Bounds on the addition energy of an 11-site piece of the triangular lattice in the Hubbard model

The sites, with one orbital each, lie on a triangular grid:

 1   2
   3   4   5
         6   7   8   9
              10  11

The 17 nearest-neighbour bonds are 1–2–…–9, 10–11, 1–3, 2–4, 4–6, 5–7, 7–10, 8–10, 8–11 and 9–11. The Hamiltonian is H = −t Σ hᵢⱼ + U Σ nᵢ↑nᵢ↓, where hᵢⱼ = Σσ (c†ᵢσ cⱼσ + h.c.) hops along a bond. Here t = 1 and U = 2, so energies are in units of t.

E(N) is the lowest energy of this finite lattice model with N electrons and any spin. We bound Δ = E(11) + E(9) − 2E(10).

Bounds are rounded outwards (lower ones down, upper ones up). Differences and percentages come from the printed numbers.

The one-electron levels are −3.257, −2.753, −1.870, −0.424, 0.287, 0.754, 1 (twice), 1.500, 1.602 and 2.161, so 10 free electrons close a shell below a gap of 0.467. Site by site, the frontier orbitals are (0.52, −0.07, −0.07, −0.42, 0.14, 0.14, 0.25, 0.12, 0.41, −0.46, −0.23) at 0.287 and (0.45, −0.17, −0.17, −0.15, 0.23, 0.23, −0.25, −0.44, −0.15, 0.17, 0.56) at 0.754.

energy | N = 9 | N = 10 | N = 11 | second difference
free electrons | −16.321 | −16.034 | −15.280 | 0.467
least interaction energy | 0 | 0 | 0 | 0
best determinant found (upper bounds) | −12.666 | −11.283 | −9.671 | 0.229
Lanczos vector (upper bounds) | −13.162 | −11.843 | −10.215 | 0.309

The Lanczos vectors have spins 1/2, 0 and 1/2. To prove Δ > 0, lower bounds on E(9) and E(11) must add up to more than 2×(−11.843) = −23.686. For each N we minimize ⟨H⟩ over moments for which ⟨A†B⟩ is a positive semidefinite matrix and ⟨A†(Σnᵢ − N)⟩ = 0, averaging over the four permutations of the sites that preserve H, and verify the dual solution in interval arithmetic. For N = 9 and 11 every multiplet has a member with total Sᶻ = ½, so that is fixed too. Rung 0 draws A and B from 1, cᵢσ, nᵢ, nᵢ↑nᵢ↓, cᵢ↑cᵢ↓ and the spins Sᵢ, and each later rung adds a family, all together with adjoints, spin-rotated images and i ↔ j.

rung | added | most moments | seconds | E(9) ≥ | E(10) ≥ | E(11) ≥ | Δ ≥ | Δ ≤
0 | – | 515 | 0.3 | −16.304 | −15.628 | −14.599 | −7.217 | 7.879
1 | nᵢ↓cᵢ↑ on the 11 sites | 739 | 0.6 | −13.703 | −12.778 | −11.413 | −1.430 | 2.179
2 | Sᶻᵢcⱼ↑ + S⁻ᵢcⱼ↓ on the 17 bonds | 2004 | 7.7 | −13.361 | −12.144 | −10.597 | −0.272 | 0.911
3 | Sᶻᵢcₖ↑ + S⁻ᵢcₖ↓ on the 13 pairs i, k two bonds apart | 3486 | 33 | −13.274 | −12.016 | −10.475 | −0.063 | 0.655

No rung decides the sign of Δ, which the trial states put at 0.309. The last brackets on the three energies are 0.112, 0.173 and 0.260 wide, which makes that on Δ 0.718 wide, or 232% of the trial states' |Δ|.

Rung 2 gives these bounds when it is told less about the sector.

rung 2 with | E(9) ≥ | E(10) ≥ | E(11) ≥ | Δ ≥ | Δ ≤
no condition on Sᶻ | −13.419 | −12.144 | −10.613 | −0.346 | 0.911
only ⟨Σnᵢ⟩ = N | −13.419 | −12.144 | −10.613 | −0.346 | 0.911

These are some of the last rung's uncertified moments, with the symmetry-averaged trial states' in brackets.

moment | N = 9 | N = 10 | N = 11
⟨n₁⟩ | 0.934 (0.947) | 1.043 (1.054) | 1.083 (1.211)
⟨n₂⟩ | 0.693 (0.696) | 0.757 (0.719) | 0.906 (0.754)
⟨n₄⟩ | 0.903 (0.902) | 0.989 (0.998) | 1.033 (1.114)
⟨n₅⟩ | 0.728 (0.736) | 0.759 (0.751) | 0.893 (0.789)
⟨n₇⟩ | 0.933 (0.932) | 1.009 (1.010) | 1.044 (1.067)
⟨n₈⟩ | 0.696 (0.681) | 0.816 (0.797) | 0.910 (0.979)
⟨n₉⟩ | 0.973 (0.977) | 1.109 (1.161) | 1.167 (1.224)
Σ⟨nᵢ↑nᵢ↓⟩ | 1.200 (1.275) | 1.569 (1.738) | 1.893 (2.171)

Around other electron numbers, rung 2 gives:

N | E(N) ≥ | E(N) ≤ | Δ ≥ | trial Δ | Δ ≤
6 | −14.405 | −14.363 | – | – | –
7 | −14.481 | −14.401 | 0.109 | 0.286 | 0.446
8 | −14.288 | −14.153 | 0.464 | 0.743 | 1.013
9 | −13.361 | −13.162 | −0.108 | 0.328 | 0.726
10 | −12.144 | −11.843 | −0.272 | 0.309 | 0.911
11 | −10.597 | −10.215 | −0.640 | 0.094 | 0.858
12 | −8.926 | −8.493 | −0.645 | 0.025 | 0.891
13 | −7.034 | −6.746 | −0.237 | 0.378 | 0.954
14 | −4.803 | −4.621 | – | – | –